Lowest level of a polyomino of 17 squares with repulsive, hard and free walls

· A B · · ·
· C D E F ·
G H I J K L
M N O P · ·
· · · Q · ·

In the union of these 17 unit squares, a particle has the energy ∫|∇ψ|² + ∮αψ², so that ∂ψ/∂n + αψ = 0 on the boundary. Here α = 0 (free, or Neumann) along the top of G; α = ∞ (hard, ψ = 0) along the left of Q; and α = 0.5 on every other wall. Bound the lowest eigenvalue λ, in the continuum. How does λ respond to a change of one wall?

Bounds are rounded outwards (lower ones down, upper ones up). Gaps come from the printed bounds.

Along a straight run of squares, the energy per unit probability is at least the lowest level of an interval with the same length and end coefficients.

direction | runs | length | α at the ends | level ≥
along x | AB | 2 | 0.5, 0.5 | 0.426
along x | CDEF, MNOP | 4 | 0.5, 0.5 | 0.185
along x | GHIJKL | 6 | 0.5, 0.5 | 0.108
along x | Q | 1 | 0.5, ∞ | 3.373
along y | ACHN, BDIO, EJPQ | 4 | 0.5, 0.5 | 0.185
along y | FK | 2 | 0.5, 0.5 | 0.426
along y | GM | 2 | 0, 0.5 | 0.185
along y | L | 1 | 0.5, 0.5 | 0.921

No square's two runs are cheaper than G's, so slicing gives λ ≥ 0.293.

From above, try a piecewise bilinear ψ with these corner values:

 ·  9 12  9  ·  ·  ·
 · 13 17 14 10  7  ·
14 17 19 17 13  8  4
12 17 16 14  9  7  4
 9 12 12  0  4  ·  ·
 ·  ·  ·  0  0  ·  ·

Summed over A to Q, ∫|∇ψ|² = (196 + 204 + 112 + 76 + 150 + 124 + 106 + 24 + 78 + 196 + 120 + 76 + 196 + 124 + 880 + 624 + 64)/6 = 1675/3 and ∫ψ² = (5950 + 6186 + 9856 + 10138 + 6636 + 3310 + 8152 + 10722 + 9840 + 6418 + 3138 + 1228 + 5722 + 7372 + 4384 + 1932 + 64)/36 = 25262/9. The integral of ψ² is 5284/3 where α = 0.5. So λ ≤ 12951/25262 ≤ 0.5127.

Hersch's method gives each shared edge its own number p, and adds p∫ψ² over that edge to the energy on one side and −p∫ψ² on the other, which changes nothing in total. Each square then separates into intervals with these Robin coefficients at their ends (α at walls), and λ is at least the lowest square's level. The table gives each interval's two coefficients and its ground state, with rounded constants and coordinates measured within the square, and adds up the exact levels, each rounded down.

square | x ends: ground state | y ends: ground state | level ≥
A | (0.5, −0.05): cos(0.607x − 0.69) | (−0.28, 0.5): sin(0.273(1−y) + 0.50) | 0.368 + 0.074 = 0.442
B | (0.05, 0.5): cos(0.695x − 0.072) | (−0.36, 0.5): sinh(0.196(1−y) + 0.41) | 0.483 − 0.039 = 0.444
C | (0.5, −0.02): cos(0.635x − 0.67) | (−0.18, 0.28): cos(0.219y + 0.69) | 0.403 + 0.047 = 0.450
D | (0.02, 0.19): cos(0.447x − 0.045) | (−0.06, 0.36): cos(0.503y + 0.12) | 0.199 + 0.252 = 0.451
E | (−0.19, 0.32): cos(0.258x + 0.64) | (−0.04, 0.5): cos(0.617y + 0.065) | 0.066 + 0.380 = 0.446
F | (−0.32, 0.5): sin(0.137(1−x) + 0.27) | (0, 0.5): cos(0.653y) | 0.018 + 0.426 = 0.444
G | (0.5, −0.12): cos(0.532x − 0.75) | (0.17, 0): cos(0.401(1−y)) | 0.283 + 0.160 = 0.443
H | (0.12, 0): cos(0.340(1−x)) | (0.16, 0.18): cos(0.575y − 0.27) | 0.115 + 0.330 = 0.445
I | (0, 0.19): cos(0.423x) | (0.22, 0.06): cos(0.517y − 0.40) | 0.178 + 0.267 = 0.445
J | (−0.19, 0.37): cos(0.322x + 0.53) | (0.33, 0.04): cos(0.583y − 0.51) | 0.103 + 0.340 = 0.443
K | (−0.37, 0.63): sin(0.157(1−x) + 0.24) | (0.5, 0): cos(0.653(1−y)) | 0.024 + 0.426 = 0.450
L | (−0.63, 0.5): cosh(0.682(1−x) + 0.94) | (0.5, 0.5): cos(0.960y − 0.48) | −0.465 + 0.921 = 0.456
M | (0.5, −0.17): cos(0.469x − 0.82) | (0.5, −0.17): cos(0.469y − 0.82) | 0.220 + 0.220 = 0.440
N | (0.17, 0.05): cos(0.461x − 0.35) | (0.5, −0.16): cos(0.483y − 0.80) | 0.212 + 0.233 = 0.445
O | (−0.05, 0.39): cos(0.536x + 0.093) | (0.5, −0.22): cos(0.394y − 0.90) | 0.287 + 0.155 = 0.442
P | (−0.39, 0.5): sinh(0.286(1−x) + 0.65) | (1.65, −0.33): sin(0.730y + 0.42) | −0.083 + 0.532 = 0.449
Q | (∞, 0.5): sin(1.84x) | (0.5, −1.65): cosh(1.71y + 0.30) | 3.373 − 2.925 = 0.448

Hence λ ≥ 0.440, set by M. Subdividing tightens this. Each row below uses the optimal p on its grid for the lower bound, and Rayleigh–Ritz with piecewise biquadratic functions for the upper one. Graded parts grow as 1:3:5:… from both ends.

parts per side | numbers p | functions | lower | upper | gap/upper | time
1 | 23 | 88 | 0.446 | 0.480 | 7.1% | 7 ms
2 equal | 114 | 312 | 0.452 | 0.475 | 4.8% | 20 ms
4 graded | 500 | 1168 | 0.459 | 0.470 | 2.3% | 40 ms
8 graded | 2088 | 4512 | 0.4634 | 0.4679 | 0.96% | 0.3 s
16 graded | 8528 | 17728 | 0.4652 | 0.4672 | 0.43% | 0.7 s

With a single wall changed, the same two methods give these enclosures of λ, for seven of the 14 walls.

wall | α | lower | upper
top of G | 0 → ∞ | 0.5768 | 0.5844
left of Q | ∞ → 0 | 0.4178 | 0.4179
top of EF | 0.5 → 0 | 0.4078 | 0.4103
left of AC | 0.5 → 0 | 0.3898 | 0.3919
right of F | 0.5 → 0 | 0.4490 | 0.4517
top of L | 0.5 → 0 | 0.4566 | 0.4593
right of L | 0.5 → 0 | 0.4594 | 0.4621